A biexciton in a parabolic dot, at coupling 0.05

In the 3D continuum and in oscillator units, H = Σ (pᵢ² + rᵢ²)/2 + 0.05Σ qᵢqⱼ/rᵢⱼ, with each pair counted once, q = −1 for two particles and q = 1 for two, and no exchange symmetry imposed. Bound the lowest energy E.

Final and intermediate bounds are rounded outwards (lower ones down, upper ones up). Gaps come from the printed numbers.

1. Hall and Post's identity. Σ pᵢ² = ((Σ pᵢ)² + Σ (pᵢ − pⱼ)²)/4, and the same holds for positions. A pair has r = rᵢⱼ, −i∇ = (pᵢ − pⱼ)/2 and g = 2qᵢqⱼ times the coupling. H is the centre of mass, at 3/2, plus 1/2 of a sum over pairs of h = −∇² + r²/4 + g/r, with g = 0.1 for one −− pair, 0.1 for one ++ pair and −0.1 for four +− pairs. Replacing each h by its lowest level bounds E from below. That is an s level, so only s levels count here. At g = 0 the first two are 3/2 and 7/2. In the first, ⟨1/r⟩ = √(2/π), which is between 0.79788 and 0.79789, ⟨r⟩ is twice that, and 1/r has the variance 1 − 2/π < 0.3634.

2. Shared kinetic energy and Bazley. An attraction can take a share t of the kinetic energy, which makes a hydrogen atom at −g²/(4t) and leaves an oscillator scaled by √(1 − t). By Cauchy–Schwarz, a repulsion lifts the lowest level by at least g/⟨r⟩, up to the next s level (Bazley).
g = 0.1: h ≥ 1.5 + min(0.1/(2·0.79789), 2) ≥ 1.562665
g = −0.1: h ≥ 1.5·√0.94 − 0.1²/(4·0.06) ≥ 1.412637
So E ≥ 3/2 + 1.562665 + 2·1.412637 ≥ 5.88793.

3. Temple's inequality. In the ground state at g = 0, h has the mean 3/2 + g√(2/π) and the variance g²(1 − 2/π). If the mean is below the second s level, the lowest is at least mean − variance/(second − mean). A repulsion only raises levels, and for an attraction, Weyl's inequality bounds the second s level by the oscillator's second plus the atom's first.
g = 0.1: the second s level is at least 3.5, and the mean is between 1.579788 and 1.579789, so h ≥ 1.579788 − 0.3634·0.1²/(3.5 − 1.579789) ≥ 1.577895.
g = −0.1: the second s level is at least 3.5·√0.96 − 0.1²/(4·0.04) ≥ 3.366, and the mean is between 1.420211 and 1.420212, so h ≥ 1.420211 − 0.3634·0.1²/(3.366 − 1.420212) ≥ 1.418343.
So E ≥ 3/2 + 1.577895 + 2·1.418343 ≥ 5.91458.

4. A squeezed Gaussian. Any state's mean energy bounds E from above. Take the ground state without charges, and multiply the variance of each relative (Jacobi) mode by some u, which makes its energy 0.75(u + 1/u). A pair whose variance is multiplied by s has ⟨1/r⟩ = √(2/π)/√s. A like pair has its group's factor. The variance of a +− pair comes from each particle's offset from its group's centre, with the share (n − 1)/(2n) for a group of n, and the rest from the centres' separation. Take u = 1 for the mode within the negative charges, 1 for the mode within the positive charges and 0.97 for the motion of one sign against the other. A +− pair's variance is then multiplied by 1/4 + 1/4 + (1/2)·0.97 = 0.985.
The relative oscillators give 0.75·(1 + 1 + 1 + 1 + 0.97 + 1/0.97) ≤ 4.500696, and the charges 0.05·√(2/π)·(1 + 1 − 4/√0.985) ≤ −0.080998. So E ≤ 3/2 + 4.500696 − 0.080998 ≤ 5.91970.

Result: 5.91458 ≤ E ≤ 5.91970. Relative to the attraction in the free ground state, 4·0.05·√(2/π) ≈ 0.160, the gaps are 19.9% (shared kinetic energy and Bazley) and 3.2% (Temple). So the charges lower the energy from 6.

Second case. H = Σ (pᵢ² + rᵢ²)/2 + 0.1Σ qᵢqⱼ/rᵢⱼ, with each pair counted once, q = −1 for two particles and q = 1 for two, and no exchange symmetry imposed.

1. Hall and Post's identity. H is the centre of mass, at 3/2, plus 1/2 of a sum over pairs of h = −∇² + r²/4 + g/r, with g = 0.2 for one −− pair, 0.2 for one ++ pair and −0.2 for four +− pairs.

2. Shared kinetic energy and Bazley.
g = 0.2: h ≥ 1.5 + min(0.2/(2·0.79789), 2) ≥ 1.625330
g = −0.2: h ≥ 1.5·√0.89 − 0.2²/(4·0.11) ≥ 1.324188
So E ≥ 3/2 + 1.625330 + 2·1.324188 ≥ 5.77370.

3. Temple's inequality.
g = 0.2: the second s level is at least 3.5, and the mean is between 1.659576 and 1.659577, so h ≥ 1.659576 − 0.3634·0.2²/(3.5 − 1.659577) ≥ 1.651677.
g = −0.2: the second s level is at least 3.5·√0.93 − 0.2²/(4·0.07) ≥ 3.232, and the mean is between 1.340423 and 1.340424, so h ≥ 1.340423 − 0.3634·0.2²/(3.232 − 1.340424) ≥ 1.332738.
So E ≥ 3/2 + 1.651677 + 2·1.332738 ≥ 5.81715.

4. A squeezed Gaussian. Take u = 1 for the mode within the negative charges, 1 for the mode within the positive charges and 0.95 for the motion of one sign against the other. A +− pair's variance is then multiplied by 1/4 + 1/4 + (1/2)·0.95 = 0.975.
The relative oscillators give 0.75·(1 + 1 + 1 + 1 + 0.95 + 1/0.95) ≤ 4.501974, and the charges 0.1·√(2/π)·(1 + 1 − 4/√0.975) ≤ −0.163642. So E ≤ 3/2 + 4.501974 − 0.163642 ≤ 5.83834.

Result: 5.81715 ≤ E ≤ 5.83834. Relative to the attraction in the free ground state, 4·0.1·√(2/π) ≈ 0.319, the gaps are 20.3% (shared kinetic energy and Bazley) and 6.6% (Temple). So the charges lower the energy from 6.

Third case. H = Σ (pᵢ² + rᵢ²)/2 + 0.2Σ qᵢqⱼ/rᵢⱼ, with each pair counted once, q = −1 for two particles and q = 1 for two, and no exchange symmetry imposed.

1. Hall and Post's identity. H is the centre of mass, at 3/2, plus 1/2 of a sum over pairs of h = −∇² + r²/4 + g/r, with g = 0.4 for one −− pair, 0.4 for one ++ pair and −0.4 for four +− pairs.

2. Shared kinetic energy and Bazley.
g = 0.4: h ≥ 1.5 + min(0.4/(2·0.79789), 2) ≥ 1.75066
g = −0.4: h ≥ 1.5·√0.78 − 0.4²/(4·0.22) ≥ 1.14294
So E ≥ 3/2 + 1.75066 + 2·1.14294 ≥ 5.5365.

3. Temple's inequality.
g = 0.4: the second s level is at least 3.5, and the mean is between 1.81915 and 1.81916, so h ≥ 1.81915 − 0.3634·0.4²/(3.5 − 1.81916) ≥ 1.78455.
g = −0.4: the second s level is at least 3.5·√0.85 − 0.4²/(4·0.15) ≥ 2.960, and the mean is between 1.18084 and 1.18085, so h ≥ 1.18084 − 0.3634·0.4²/(2.960 − 1.18085) ≥ 1.14815.
So E ≥ 3/2 + 1.78455 + 2·1.14815 ≥ 5.5808.

4. A squeezed Gaussian. Take u = 1 for the mode within the negative charges, 1 for the mode within the positive charges and 0.9 for the motion of one sign against the other. A +− pair's variance is then multiplied by 1/4 + 1/4 + (1/2)·0.9 = 0.95.
The relative oscillators give 0.75·(1 + 1 + 1 + 1 + 0.9 + 1/0.9) ≤ 4.50834, and the charges 0.2·√(2/π)·(1 + 1 − 4/√0.95) ≤ −0.33573. So E ≤ 3/2 + 4.50834 − 0.33573 ≤ 5.6727.

Result: 5.5808 ≤ E ≤ 5.6727. Relative to the attraction in the free ground state, 4·0.2·√(2/π) ≈ 0.638, the gaps are 21.3% (shared kinetic energy and Bazley) and 14.4% (Temple). So the charges lower the energy from 6.